Sharing out the kinetic energy in H₄³⁺ as an uneven chain

Nuclei 1–4, each of charge 1, are fixed on the z axis at 0, 1.2, 2 and 3.2. An electron in ℝ³, at distances r₁, …, r₄ from them, has H = −½Δ − 1/r₁ − 1/r₂ − 1/r₃ − 1/r₄ in atomic units. How well do fragments of fewer than 4 nuclei bound its ground energy E from below?

Bounds are rounded outwards (lower ones down, upper ones up). Gaps, and the percentages of them closed, come from the printed bounds.

The point group D∞h makes the sites within {1,4} and {2,3} equivalent. The distances are
site | to 1 | to 2 | to 3 | to 4
1 | 0 | 1.2 | 2 | 3.2
2 | 1.2 | 0 | 0.8 | 2

If H is an average of Hamiltonians with charges on fewer sites, E is at least the average of their ground energies, since H's ground state is a trial state for each of these fragments. If each fragment's weight is shared among its images under D∞h, it's enough to match the total charges 2 on {1,4} and 2 on {2,3}. Single atoms do best with charge 4 each and the weights 1/2 and 1/2, which gives E ≥ −8. For more sites, a search with linear programs picks weights, and charges in steps of 0.25. Pairs are certified in spheroidal coordinates, larger fragments by Birman–Schwinger.

With nearest-neighbour pairs:
−½Δ − 2/r₁ − 2/r₂ (sites 1.2 apart) ≥ −4.053, weight 1
Its images average to H, so E ≥ −4.053.

With all pairs:
−½Δ − 2/r₁ − 2/r₃ (sites 2 apart) ≥ −3.185, weight 1
Its images average to H, so E ≥ −3.185.

With triples:
−½Δ − 1.25/r₁ − 0.75/r₂ − 1.5/r₃ (sites 1.2, 2, 0.8 apart) ≥ −2.752, weight 2/9
−½Δ − 1.5/r₁ − 1/r₂ − 1.5/r₃ ≥ −3.309, weight 1/3
−½Δ − 1/r₁ − 1.5/r₂ − 1.75/r₄ (sites 1.2, 3.2, 2 apart) ≥ −2.885, weight 4/9
The charges add up: (2/9)(1.25) + (1/3)(1.5) + (4/9)(2.75) = 2 on {1,4}; (2/9)(2.25) + (1/3)(2.5) + (4/9)(1.5) = 2 on {2,3}. So E ≥ −(2/9)(2.752) − (1/3)(3.309) − (4/9)(2.885) ≥ −2.997.

All 4 nuclei together, with 20 Sturmian shells each, give −2.84886 ≤ E ≤ −2.84794 in 0.3 s. Gaps are measured from −2.84794.
fragments | site sets tried | lower | gap/(−E) | previous gap closed | added time
atoms | 2 | −8 | 181% | – | –
nearest-neighbour pairs | 2 | −4.053 | 42% | 77% | 0.2 s
all pairs | 4 | −3.185 | 12% | 72% | 0.2 s
triples | 2 | −2.997 | 5.2% | 56% | 4.0 s

By weight, the chosen pairs are 2.00 apart, against 1.73 over all 6 pairs. Searching again without one pair and its equivalents takes −3.185 to −3.738 for {1,3}. The pair bound lets each fragment choose its own state, with these uncertified moments:
state | ⟨−½Δ⟩ | ⟨1/r⟩ at 1,4 | ⟨1/r⟩ at 2,3
{1,3}, charges 2, 2 | 1.75 | 1.23 | 1.23
all 4 | 1.2 | 0.677 | 1.34
On average they pay 1.75 of kinetic energy for 4.94 of attraction, where the real state pays 1.2 for 4.0.

The nuclei repel by at least 4.229, so the −4.053 from nearest-neighbour pairs, unlike the atoms' bound, puts this geometry above −0.5, the energy of hydrogen and 3 distant bare nuclei.